Ground-state bootstrap of a triangle of quartic oscillators

On the whole of ℝ³, with ħ = 1, H = ½(p_x² + p_y² + p_z²) + V and
  V = (x² + y² + z²) + 0.25(x⁴ + y⁴ + z⁴) + 0.5[(x − y)⁴ + (x − z)⁴ + (y − z)⁴].
Bound the ground energy E₀ on both sides.

Bounds, including derived ones, are rounded outwards (lower ones down, upper ones up). Widths and growth factors come from the printed numbers, and keep two significant digits.

Expanded, V = 1.25x⁴ − 2x³y − 2x³z + 3x²y² + 3x²z² − 2xy³ − 2xz³ + 1.25y⁴ − 2y³z + 3y²z² − 2yz³ + 1.25z⁴ + x² + y² + z². The ground state is invariant under (x, y, z) → (−x, −y, −z), (y, z) → (z, y) and (x, y) → (y, x). The partial derivatives of V are
  V_x = 5x³ − 6x²y − 6x²z + 6xy² + 6xz² − 2y³ − 2z³ + 2x
  V_y = −2x³ + 6x²y − 6xy² + 5y³ − 6y²z + 6yz² − 2z³ + 2y
  V_z = −2x³ + 6x²z − 6xz² − 2y³ + 6y²z − 6yz² + 5z³ + 2z
Stationarity, ⟨[H, O]⟩ = 0, gives
  O = xp_x: ⟨p_x²⟩ = 5⟨x⁴⟩ − 6⟨x³y⟩ − 6⟨x³z⟩ + 6⟨x²y²⟩ + 6⟨x²z²⟩ − 2⟨xy³⟩ − 2⟨xz³⟩ + 2⟨x²⟩
So E₀ = ⟨ε⟩, with ε = 3.75x⁴ − 6x³y − 6x³z + 9x²y² + 9x²z² − 6xy³ − 6xz³ + 3.75y⁴ − 6y³z + 9y²z² − 6yz³ + 3.75z⁴ + 2x² + 2y² + 2z².

Every state has ⟨O†O⟩ ≥ 0, and the ground state also has ⟨O†[H, O]⟩ ≥ 0, as O cannot lower its energy. For O = ∂_x + W, with a polynomial W, these are ⟨P⟩ ≥ 0 and ⟨N⟩ ≥ 0, where
  P = xV_x + W² − W_x, N = ½V_xx − 2WV_x + 0.5|∇W|², and likewise in the other variables.

From below:
  O = ∂_x + 2.1x − 0.3y − 0.3z: P₁ = 5x⁴ − 6x³y − 6x³z + 6x²y² + 6x²z² − 2xy³ − 2xz³ + 6.41x² − 1.26xy − 1.26xz + 0.09y² + 0.18yz + 0.09z² − 2.1
  O = ∂_y − 0.3x + 2.1y − 0.3z: P₂ = −2x³y + 6x²y² − 6xy³ + 5y⁴ − 6y³z + 6y²z² − 2yz³ + 0.09x² − 1.26xy + 0.18xz + 6.41y² − 1.26yz + 0.09z² − 2.1
  O = ∂_z − 0.3x − 0.3y + 2.1z: P₃ = −2x³z + 6x²z² − 6xz³ − 2y³z + 6y²z² − 6yz³ + 5z⁴ + 0.09x² + 0.18xy − 1.26xz + 0.09y² − 1.26yz + 6.41z² − 2.1
  ε − 0.5P₁ − 0.5P₂ − 0.5P₃ = 1.25x⁴ − 2x³y − 2x³z + 3x²y² + 3x²z² − 2xy³ − 2xz³ + 1.25y⁴ − 2y³z + 3y²z² − 2yz³ + 1.25z⁴ − 1.295x² + 1.17xy + 1.17xz − 1.295y² + 1.17yz − 1.295z² + 3.15
This equals 2.75 + vᵀGv, where the positive pivots of G's Gaussian elimination show that it is a sum of squares:
  v = (z², yz, y², xz, xy, x², 1), G = [1.25, −1, 1, −1, −0.9, 1, −0.6475; −1, 1, −1, 0.9, 0.9, −0.9, 0.585; 1, −1, 1.25, −0.9, −1, 1, −0.6475; −1, 0.9, −0.9, 1, 0.9, −1, 0.585; −0.9, 0.9, −1, 0.9, 1, −1, 0.585; 1, −0.9, 1, −1, −1, 1.25, −0.6475; −0.6475, 0.585, −0.6475, 0.585, 0.585, −0.6475, 0.4], pivots ≈ 1.3, 0.20, 0.25, 0.15, 0.096, 0.17, 0.012
Hence E₀ ≥ 2.75.

From above:
  O = ∂_x + 2.9x − 0.1y − 0.1z: N₄ = −29x⁴ + 35.8x³y + 35.8x³z − 36x²y² − 2.4x²yz − 36x²z² + 12.8xy³ + 1.2xy²z + 1.2xyz² + 12.8xz³ − 0.4y⁴ − 0.4y³z − 0.4yz³ − 0.4z⁴ − 4.1x² − 5.6xy − 5.6xz + 3y² + 3z² + 5.215
  O = ∂_y − 0.1x + 2.9y − 0.1z: N₅ = −0.4x⁴ + 12.8x³y − 0.4x³z − 36x²y² + 1.2x²yz + 35.8xy³ − 2.4xy²z + 1.2xyz² − 0.4xz³ − 29y⁴ + 35.8y³z − 36y²z² + 12.8yz³ − 0.4z⁴ + 3x² − 5.6xy − 4.1y² − 5.6yz + 3z² + 5.215
  O = ∂_z − 0.1x − 0.1y + 2.9z: N₆ = −0.4x⁴ − 0.4x³y + 12.8x³z + 1.2x²yz − 36x²z² − 0.4xy³ + 1.2xy²z − 2.4xyz² + 35.8xz³ − 0.4y⁴ + 12.8y³z − 36y²z² + 35.8yz³ − 29z⁴ + 3x² − 5.6xz + 3y² − 5.6yz − 4.1z² + 5.215
  −ε − 0.2N₄ − 0.2N₅ − 0.2N₆ = 2.21x⁴ − 3.64x³y − 3.64x³z + 5.4x²y² + 5.4x²z² − 3.64xy³ − 3.64xz³ + 2.21y⁴ − 3.64y³z + 5.4y²z² − 3.64yz³ + 2.21z⁴ − 2.38x² + 2.24xy + 2.24xz − 2.38y² + 2.24yz − 2.38z² − 3.129
This equals −3.9 + vᵀGv:
  v = (z², yz, y², xz, xy, x², 1), G = [2.21, −1.82, 1.8, −1.82, −1.7, 1.8, −1.19; −1.82, 1.8, −1.82, 1.7, 1.7, −1.7, 1.12; 1.8, −1.82, 2.21, −1.7, −1.82, 1.8, −1.19; −1.82, 1.7, −1.7, 1.8, 1.7, −1.82, 1.12; −1.7, 1.7, −1.82, 1.7, 1.8, −1.82, 1.12; 1.8, −1.7, 1.8, −1.82, −1.82, 2.21, −1.19; −1.19, 1.12, −1.19, 1.12, 1.12, −1.19, 0.771], pivots ≈ 2.2, 0.30, 0.37, 0.17, 0.10, 0.28, 0.033
Hence E₀ ≤ 3.9.

Give weight 1 to x, y and z and weight 2 to each momentum. Both conditions, for all O up to a total weight, and stationarity, for products of two such O, form a semidefinite program in the moments. Its least and greatest ⟨H⟩ bound E₀, and its duals are checked exactly. The width between the bounds is relative to the zero-point energy, E₀ − min V ≈ 3.13.

constraints | free moments | lower | upper | width | seconds
⟨V⟩ with position moments only | 6 | 0 | none | — | 0.04
weight 2, without ⟨O†[H, O]⟩ ≥ 0 | 6 | 2.77 | none | — | 0.04
weight 2 (13 operators) | 6 | 2.77 | 3.65 | 0.28 | 0.07
weight 3 (32 operators) | 15 | 3.1275 | 3.162 | 0.011 | 0.1
weight 4 (71 operators) | 29 | 3.1294797 | 3.12982 | 1.1×10⁻⁴ | 0.7
weight 5 (140 operators) | 54 | 3.12948673 | 3.12948695 | 7.0×10⁻⁸ | 4

Trial states give E₀ ≤ 3.27 (Hartree product) and E₀ ≤ 3.12948675 (24 oscillator states a variable). The bootstrap's upper bound passes the first at weight 3.

With constraints left out at weight 4, each bound's distance from the opposite end of the best interval, [3.12948673, 3.12948675], grows by the factor in brackets:

restriction | lower | upper
momenta appear in no product | 3.1219 (×1100) | 3.61 (×1400)
no O above weight 2 mixes three variables | 3.1294785 (×1.2) | 3.12982 (×1.0)
⟨O†O⟩ only without momenta | 2.79 (×48000) | 3.160 (×92)
⟨O†[H, O]⟩ ≥ 0 only to weight 3, stationarity kept | 3.1275 (×280) | 3.162 (×98)
⟨O†O⟩ only to weight 3 | 3.1280 (×210) | 3.1358 (×19)

The same constraints bound other means. The further columns are uncertified.

mean of | certified at weight 4 | a loose optimum at weight 2, without ⟨O†[H, O]⟩ ≥ 0 | Hartree product state
x² | [0.21776, 0.21785] | 0.2440 | 0.19
xy | [0.04496, 0.04502] | 0.039 | 0 within 10⁻⁴
x⁴ | [0.13768, 0.13773] | 0.08073 | 0.10
p_x² | [1.24564, 1.24585] | 1.07 | 1.32

The loose optimum has ⟨x⁴⟩/⟨x²⟩² = 1.36, while the true ratio is in [2.901, 2.905]. The variance of x is at least 0.217, so the dipole sum rule makes its polarizability at least 4 × 0.217² ≥ 0.188. The harmonic approximation min V + ½Σω, with min V ≈ 0 and ω ≈ 1.41, 1.41, 1.41, gives 2.115, which is provably too low.